A lower bound from overlapping impurity models for a C₁₂H₁₂ hydrocarbon with one pentagon in the Hubbard model

The molecule is C₁₂H₁₂, with the SMILES C=CC(C=C)=CC=C1C=CC=C1. Its 12 carbons, numbered in that order, have one π orbital each, and the 12 bonds are 1–2–3–4–5, 6–7–…–12, 3–6 and 8–12. The Hamiltonian is H = −Σ tᵢⱼhᵢⱼ + U Σ nᵢ↑nᵢ↓, where hᵢⱼ = Σσ (c†ᵢσ cⱼσ + h.c.) hops along a bond. The hopping tᵢⱼ is 0.9 on 2–3, 3–4, 6–7, 8–9, 8–12 and 10–11, and 1.1 on the other bonds, with U = 2.

We bound E₀, the lowest energy of this finite lattice model with 12 π electrons, by writing H as small impurity models plus free electrons.

Bounds are rounded outwards (lower ones down, upper ones up). Gaps and their percentages come from the printed numbers.

The Hückel levels are −2.168, −1.924, −1.220, −1.100, −0.738, −0.579, 0.213, 0.928, 1.100, 1.638, 1.780 and 2.071, so 12 free electrons close a shell below a gap of 0.792. The best determinant found gives −9.434 and a Lanczos vector of spin 0 over 853,776 determinants gives E₀ ≤ −10.383. The difference, 0.949, serves as the correlation energy.

Let P be the spin-summed density matrix of free electrons at a temperature τ. For τ = 0.5, the best of seven tried for single atoms, the chemical potential is −0.03 and the occupations, each rounded from its full value, are 1.97, 1.96, 1.83, 1.79, 1.61, 1.50, 0.76, 0.25, 0.19, 0.07, 0.05 and 0.03. In P, atom i is tied to just one other orbital, its bath fᵢ ∝ Σ Pᵢⱼcⱼ over j ≠ i. Since 2n↑n↓ = (n − 1)² + (n − 1), we take from H, for each atom, the two-orbital piece (nᵢ − 1)² − vΣσ(c†ᵢσfᵢσ + h.c.) + a(nᵢ − 1) + b(Σσ f†ᵢσfᵢσ − 1), with fᵢ normalized. What remains has no interaction, and the lowest energies of all the parts add up to a lower bound, although the fᵢ overlap. A piece's lowest energy is taken over all electron numbers. Below, fᵢ is row i of 100P, rounded and without its smallest entries, for the first of the equivalent atoms; v, a and b are tuned; and the slack is the piece's mean in the symmetry-averaged trial state less its bound.

atoms | fᵢ ∝ | v | a | b | energy ≥ | slack
1, 5 | 72c₂ − 11c₆ − 8c₄ | 0.42 | 0.38 | 0.32 | −0.4804 | 0.035
2, 4 | 72c₁ + 42c₃ − 8c₅ − 7c₇ | 0.64 | 0.12 | 0.13 | −0.8743 | 0.035
3 | 58c₆ + 42c₂ + 42c₄ − 8c₈ | 0.52 | 0.5 | 0.4 | −0.6557 | 0.085
6 | 58c₃ + 50c₇ − 11c₁ − 11c₅ − 7c₉ − 7c₁₂ | 0.39 | 0.35 | 0.17 | −0.4318 | 0.081
7 | 58c₈ + 50c₆ − 10c₁₀ − 10c₁₁ − 7c₂ − 7c₄ | 0.52 | 0.42 | 0.28 | −0.6574 | 0.063
8 | 58c₇ + 43c₉ + 43c₁₂ − 8c₃ − 7c₁₀ − 7c₁₁ | 0.56 | 0.46 | 0.48 | −0.7275 | 0.073
9, 12 | 65c₁₀ + 43c₈ − 11c₁₂ − 7c₆ − 7c₁₁ | 0.48 | 0.23 | 0.35 | −0.5849 | 0.050
10, 11 | 65c₉ + 47c₁₁ − 10c₇ − 7c₈ − 7c₁₂ | 0.53 | 0.31 | 0.47 | −0.6765 | 0.050

The 12 pieces add up to at least −7.7046. H's one-body matrix less theirs has eigenvalues e = −1.836, −1.445, −0.827, −0.532, −0.480, −0.477, −0.472, −0.471, −0.467 (twice), −0.315 and 0.108, and the remainder is Σ e(n − 1) over those orbitals. With 12 electrons Σ e(n − 1) is at least −3.513, so E₀ ≥ −3.513 − 7.7046 = −11.2176. The 12 pieces' slacks add up to 0.642, which is 77% of the 0.8346 between this and the upper bound. The pieces take so much hopping that the gap at the Fermi level shrinks from 0.792 to almost nothing in the remainder.

With P unrounded, τ sets how far the baths reach. A piece can also be a bond with its baths (orthogonalized to it and each other), any one-body terms and tuned shares of U. Each bound is found and verified in about 0.1 s for atoms and 0.8 s for bonds, and gaps are shares of the correlation energy.

τ | neighbours' share of Σ Pᵢⱼ², i ≠ j | E₀ ≥ from 12 atoms | gap | E₀ ≥ from 12 bonds | gap
0.1 | 88% | −11.631 | 132% | −10.709 | 34%
0.2 | 91% | −11.385 | 106% | −10.708 | 34%
0.3 | 94% | −11.243 | 91% | −10.707 | 34%
0.5 | 97% | −11.205 | 87% | −10.654 | 29%
0.7 | 99% | −11.304 | 97% | −10.629 | 26%
1 | 99% | −11.458 | 113% | −10.654 | 29%
2 | >99.9% | −11.691 | 138% | −10.727 | 36%

At τ = 0.7, the 14 connected triples with their baths (up to six orbitals, 24 s) give E₀ ≥ −10.473, a gap of 9.5%. Without baths, the bounds and gaps are −15.324 (521%) for atoms, −13.183 (295%) for bonds, −11.617 (130%) for triples and −10.944 (59%) for connected sets of four. At best, −10.473 ≤ E₀ ≤ −10.383. At other U, the best of those temperatures give:

U | best determinant | E₀ ≤ | τ | E₀ ≥ from atoms | gap | τ | E₀ ≥ from bonds | gap
0.5 | −13.951 | −14.009 | 0.1 | −14.094 | 147% | 0.1 | −14.032 | 40%
1 | −12.444 | −12.679 | 0.3 | −13.006 | 139% | 0.1 | −12.763 | 36%
4 | −5.406 | −7.172 | 0.7 | −8.651 | 84% | 1 | −7.584 | 23%
8 | −2.796 | −4.138 | 2 | −5.513 | 102% | 2 | −4.451 | 23%